Two-dimensional C⁴⁺ in a cavity of radius 0.4, odd under reflection: a lower bound from the local energy, built term by term

Electrons 1 and 2 move in the xy plane around a fixed nucleus of charge 6. Their distances from it are a and b, and from each other u, and ∇ acts on the coordinates of both. A hard wall confines them to a ≤ 0.4 and b ≤ 0.4. E is the lowest level with orbital angular momentum 0 whose spatial wave function is odd under y → −y. In atomic units
  H = −∇²/2 + V, with V = −6/a − 6/b + 1/u.
A large variational calculation gives E ≈ 30.6647 (computed). The task is to prove a lower bound without a basis set.

Use Hylleraas's coordinates s = a + b, t = a − b and u. Let p = ab, and let c = (a² + b² − u²)/(2ab) be the cosine of the angle at the nucleus. So V = 1/u − 6s/p, and the configurations are |t| ≤ u ≤ s, with a ≤ 0.4 and b ≤ 0.4. The Cartesian coordinates x₁, y₁, x₂, y₂ are measured from the nucleus. The lowest state is unique and has no nodes beyond those that its symmetry forces, so it is χ times a function of s, t and u that is even in t, where χ = x₁y₂ − y₁x₂. As ∇²χ = 0, ∇²(χf) = χΔf, where Δf = ∇²f + 2∇χ·∇f/χ. Then
  |∇s|² = 2, |∇t|² = 2, |∇u|² = 2, ∇s·∇t = 0, ∇s·∇u = s(1 − c)/u, ∇t·∇u = t(1 + c)/u, Δs = 3s/p, Δt = −3t/p, Δu = 6/u.

The local energy of φ = χ exp(−S) is
  W = Hφ/φ = V + ΔS/2 − |∇S|²/2.
For any state ψ of this form, integration by parts gives ⟨ψ|H − W|ψ⟩ = ∫|∇ψ − ψ∇φ/φ|²/2 ≥ 0, so E ≥ inf W (Barta's inequality). Here S must be finite inside the region. It may have cusps, but no kink across a surface, which would add a delta function to W. W is concave in the coefficients of S, so optimizing them is a convex problem with one constraint for each configuration, and only a few constraints are active. Adding a multiple of f to S changes W at the rate Δf/2 − ∇S·∇f. It can raise the best bound by at most its coefficient times the sum of these rates, weighted by the active constraints' Lagrange multipliers. Limits are for ε → 0⁺. Where W diverges, the constraint is that its leading coefficient is not negative, and the rates are those of that coefficient. The rates use the printed coefficients. Multipliers and optimized values are only computed. The multipliers add up to 1, apart from those where W diverges, and negligible ones are left out. “Proved” means that W ≥ the bound, with its denominators cleared, was verified rigorously for all configurations by Bernstein subdivision. Proved bounds are rounded down, and the gaps and their percentages come from the bounds and E as printed.

Start with S = αs + βu + γ(ln(0.16 − a²) + ln(0.16 − b²)), for which
  W = (3β + 1)/u − β² + 3(α − 4)s/(2p) − 4γ/(0.16 − a²) − 2γa²/(0.16 − a²)² − 4γ/(0.16 − b²) − 2γb²/(0.16 − b²)² − (α − γa/(0.16 − a²) − γb/(0.16 − b²))² − (γb/(0.16 − b²) − γa/(0.16 − a²))² − βs(1 − c)(α − γa/(0.16 − a²) − γb/(0.16 − b²))/u − βt(1 + c)(γb/(0.16 − b²) − γa/(0.16 − a²))/u.
With γ = −1, β = −0.2 and α = 4, E ≥ 27.3 is proved, which leaves a gap of 3.4 to the computed E.
At the optimum, the active constraints are:
  (1) s = 0.41, t = 0, u = 0.29 (90° apart as seen from the nucleus): multiplier 1
  (2) s = 0.8 − ε, t = 0, u = ε (electrons 1 and 2 together, both at the wall): ε²W → −4γ² − 4γ, multiplier 7.2
Constraint (1) lies on t = 0, where
  W = −β²(s² − u²)/s² + 6(α − 4)/s + (3β + 1)/u − 800γ/(16 − 25s²) − 10000γs²/(16 − 25s²)² − (α + βu/s − 100γs/(16 − 25s²))².

Each new term comes from a scan of simple ones, with constants sized from the variational wave function. Every candidate in turn is added, with all the coefficients roughly optimized, and one is picked by how much of the gap it closes, with a penalty for a long Δf. The other candidates shown are sampled afterwards, favouring those that gain, but leaving out any that beat it or nearly tie. Pairs of the candidates shown are tried too, though some may be skipped. A pair is kept only if it looks clearly better than those tried that include the term picked and have no tiny coefficient. The search also tries dropping a term that it added earlier, or changing any constant in it. These tries are reported only when they are adopted.

Round 1. About 90 candidates are tried for a term δf, including these:
  f = a³ + b³, Δf = 15s.
  f = t²/s, Δf = 4/s + 4t²/s³ − 9t²/(sp).
  f = ln(0.05 + s²), Δf = 4/(0.05 + s²) + 6s²/(p(0.05 + s²)) − 8s²/(0.05 + s²)².
  f = t²u/(1 + s)², Δf = 2t²(5 + 2c)/(u(1 + s)²) + 4u/(1 + s)² − 6t²u/(p(1 + s)²) + 4st²(c − 1)/(u(1 + s)³) − 6st²u/(p(1 + s)³) + 12t²u/(1 + s)⁴.
  f = s²t², Δf = 4s² + 4t².
With all the coefficients optimized again:
  f | rates at (1), (2) | weighted sum | best δ | bound
  a³ + b³ | 1.2, 0 | 1.2 | 1.7 | 29.0
  t²/s | 4.9, 0 | 4.9 | 0.026 | 27.5
  ln(0.05 + s²) | −5.1, 0 | −5.1 | −0.17 | 28.0
  t²u/(1 + s)² | 0.29, 0 | 0.29 | 0.33 | 27.5
  s²t² | 0.34, 0 | 0.34 | 4.5 | 28.9
Keep a³ + b³, so that S = αs + βu + γ(ln(0.16 − a²) + ln(0.16 − b²)) + δ(a³ + b³).
With δ = 1.7, γ = −1, β = −0.17 and α = 4, E ≥ 28.97 is proved, which leaves a gap of 1.7.
At the optimum, the active constraints are:
  (1) s = 0.515, t = 0, u = 0.285 (67° apart as seen from the nucleus): multiplier 1
  (2) s = 0.3 + ε, t = 0.3, u = 0.3 (electron 2 at the nucleus, in line on the same side of the nucleus): εW → 3α − 12, multiplier 2.6
  (3) s = 0.8 − ε, t = 0, u = ε (electrons 1 and 2 together, both at the wall): ε²W → −4γ² − 4γ, multiplier 2.2

Round 2. About 90 candidates are tried for a term ηf, including these:
  f = t²/u, Δf = −2t²(3 + 2c)/u³ + 4/u − 6t²/(up).
  f = u/(0.1 + s), Δf = 6/(u(0.1 + s)) − 2s(1 − c)/(u(0.1 + s)²) − 3su/(p(0.1 + s)²) + 4u/(0.1 + s)³.
  f = t²/(0.2 + s + u), Δf = 4/(0.2 + s + u) − 6t²/(p(0.2 + s + u)) − 2t²(5 + 2c)/(u(0.2 + s + u)²) − 3st²/(p(0.2 + s + u)²) + 4st²(1 − c)/(u(0.2 + s + u)³) + 8t²/(0.2 + s + u)³.
  f = t²/s.
  f = ln(0.5 + s² + t²), Δf = 32(2 + 3s² + 3t²)/(1 + 2s² + 2t²)².
  f = u/(0.5 + s), Δf = 6/(u(0.5 + s)) − 2s(1 − c)/(u(0.5 + s)²) − 3su/(p(0.5 + s)²) + 4u/(0.5 + s)³.
  f = a² + b², Δf = 16.
With all the coefficients optimized again:
  f | rates at (1), (2), (3) | weighted sum | best η | bound
  t²/u | 7.0, −6, 0 | −8.6 | −0.041 | 29.33
  u/(0.1 + s) | 5.4, −5.6, 0 | −9.2 | no gain (meaning under about 1% of what is left to gain)
  t²/(0.2 + s + u) | 2, −2.7, 0 | −5.0 | no gain
  t²/s | 3.9, −9, 0 | −20 | −0.030 | 29.49
  ln(0.5 + s² + t²) | −7.1, 0, 0 | −7.1 | −0.15 | 29.96
  u/(0.5 + s) | 1.6, −1.4, 0 | −2.0 | no gain
  a² + b² | −2.0, 0, 0 | −2 | −0.67 | 30.17
Keep a² + b², so that S = αs + βu + γ(ln(0.16 − a²) + ln(0.16 − b²)) + δ(a³ + b³) + η(a² + b²).
With η = −0.67, δ = 3.4, γ = −0.9969, β = −0.16 and α = 4, E ≥ 30.15 is proved, which leaves a gap of 0.51.
At the optimum, the active constraints are:
  (1) s = 0.367, t = 0, u = 0.284 (101° apart as seen from the nucleus): multiplier 0.8791
  (2) s = 0.686, t = 0, u = 0.226 (38° apart as seen from the nucleus): multiplier 0.12
  (3) s = 0.34, t = 0.23, u = 0.23 (in line on the same side of the nucleus): multiplier 0.0009
  (4) s = 0.3 + ε, t = 0.3, u = 0.3 (electron 2 at the nucleus, in line on the same side of the nucleus): εW → 3α − 12, multiplier 0.62

Round 3. About 80 candidates are tried for a term ζf, including these:
  f = s²t².
  f = 1/(2 + s + u), Δf = −6/(u(2 + s + u)²) − 3s/(p(2 + s + u)²) + 8/(2 + s + u)³ + 4s(1 − c)/(u(2 + s + u)³).
  f = ln(1 + u), Δf = 6/(u(1 + u)) − 2/(1 + u)².
  f = u², Δf = 16.
  f = ln(0.3 + s − u), Δf = −6/(u(0.3 + s − u)) + 3s/(p(0.3 + s − u)) − 4/(0.3 + s − u)² + 2s(1 − c)/(u(0.3 + s − u)²).
With all the coefficients optimized again:
  f | rates at (1), (2), (3), (4) | weighted sum | best ζ | bound
  s²t² | 0.27, 0.94, −0.61, 0 | 0.35 | 0.20 | 30.21
  1/(2 + s + u) | 0.0012, 4.1, −3.2, −0.44 | 0.22 | 0.72 | 30.19
  ln(1 + u) | −0.56, −0.80, 4.5, 0 | −0.58 | −0.39 | 30.37
  u² | 2.0, 1.9, 4.9, 0 | 2.0 | 0.11 | 30.36
  ln(0.3 + s − u) | 3.6, −45, 12, 10 | 4.0 | 0.0033 | 30.18
Keep ln(1 + u), so that S = αs + βu + γ(ln(0.16 − a²) + ln(0.16 − b²)) + δ(a³ + b³) + η(a² + b²) + ζ ln(1 + u).
With ζ = −0.4, η = −0.7, δ = 3.4, γ = −0.9974, β = 0.144 and α = 4.015, E ≥ 30.36 is proved, which leaves a gap of 0.30.
At the optimum, the active constraints are:
  (1) s = 0.414, t = 0, u = 0.414 (in line on opposite sides of the nucleus): multiplier 0.49
  (2) s = 0.336, t = 0.179, u = 0.179 (in line on the same side of the nucleus): multiplier 0.3
  (3) s = 0.4, t = 0, u = 0.33 (111° apart as seen from the nucleus): multiplier 0.15
  (4) s = 0.71, t = 0, u = 0.15 (24° apart as seen from the nucleus): multiplier 0.06
Constraint (1) lies on s = u, t = 0, where
  W = (6α + 3β − 23)/u + 8η + 15δu/2 + 3ζ/(u(1 + u)) − ζ/(1 + u)² − 800γ/(16 − 25u²) − 10000γu²/(16 − 25u²)² − (α + β + ηu + 0.75δu² + ζ/(1 + u) − 100γu/(16 − 25u²))².

Round 4. About 80 candidates are tried for a term κf, including these:
  f = t²u, Δf = 2t²(5 + 2c)/u + 4u − 6t²u/p.
  f = s²/(0.5 + s), Δf = 4/(0.5 + s) + 6s²/(p(0.5 + s)) − 8s/(0.5 + s)² − 3s³/(p(0.5 + s)²) + 4s²/(0.5 + s)³.
  f = u²/(1 + s)², Δf = 16/(1 + s)² − 8s(1 − c)/(1 + s)³ − 6su²/(p(1 + s)³) + 12u²/(1 + s)⁴.
  f = u³, Δf = 30u.
  f = t²/u.
  f = u³/(1 + s)³, Δf = 30u/(1 + s)³ − 18su(1 − c)/(1 + s)⁴ − 9su³/(p(1 + s)⁴) + 24u³/(1 + s)⁵.
  f = st²/(s² + t²), Δf = 4s(s⁴ − 13s²t² + 6t⁴)/((s² + t²)²(s² − t²)).
With all the coefficients optimized again:
  f | rates at (1), (2), (3), (4) | weighted sum | best κ | bound
  t²u | 0.83, 0.33, 0.66, 0.3 | 0.62 | 0.10 | 30.425
  s²/(0.5 + s) | 0.23, 7.4, 0.91, −35 | 0.37 | no gain
  u²/(1 + s)² | −3.1, 3.4, −0.61, 2.0 | −0.47 | −0.038 | 30.389
  u³ | −1.55, 2.26, 1.03, 1.55 | 0.17 | 0.019 | 30.377
  t²/u | 4.8, −48, 6.1, 13 | −10 | −0.0058 | 30.414
  u³/(1 + s)³ | −1.1, 0.91, 0.024, 0.35 | −0.24 | −0.16 | 30.396
  st²/(s² + t²) | 4.8, −12, 5, 2.8 | −0.33 | no gain
Keep t²u, so that S = αs + βu + γ(ln(0.16 − a²) + ln(0.16 − b²)) + δ(a³ + b³) + η(a² + b²) + ζ ln(1 + u) + κt²u.
With κ = 0.1, ζ = −0.46, η = −0.76, δ = 3.48, γ = −0.9968, β = 0.189 and α = 4.032, E ≥ 30.41 is proved, which leaves a gap of 0.25.

So far, S = 4.032s + 0.189u − 0.9968(ln(0.16 − a²) + ln(0.16 − b²)) + 3.48(a³ + b³) − 0.76(a² + b²) − 0.46 ln(1 + u) + 0.1t²u
gives E ≥ 30.41. The gap is 7.6% of the first one. Optimized, all the terms give 30.43, and leaving out one that was added earlier would give:
  without a³ + b³: 28.2
  without a² + b²: 29.24
  without ln(1 + u): 30.17

The search went further. Those steps are left out, as each gained little or was not proved, but they did lead to a better bound. The best one proved is E ≥ 30.474, which leaves a gap of 0.19, and comes from
  S = 4s + 0.37u − 0.998(ln(0.16 − a²) + ln(0.16 − b²)) + 3.3(a³ + b³) − 0.64(a² + b²) − 0.66 ln(1 + u) + 0.16t²u − 0.3u³/(1 + s)³ − 0.0026t²/(0.1 + s)³.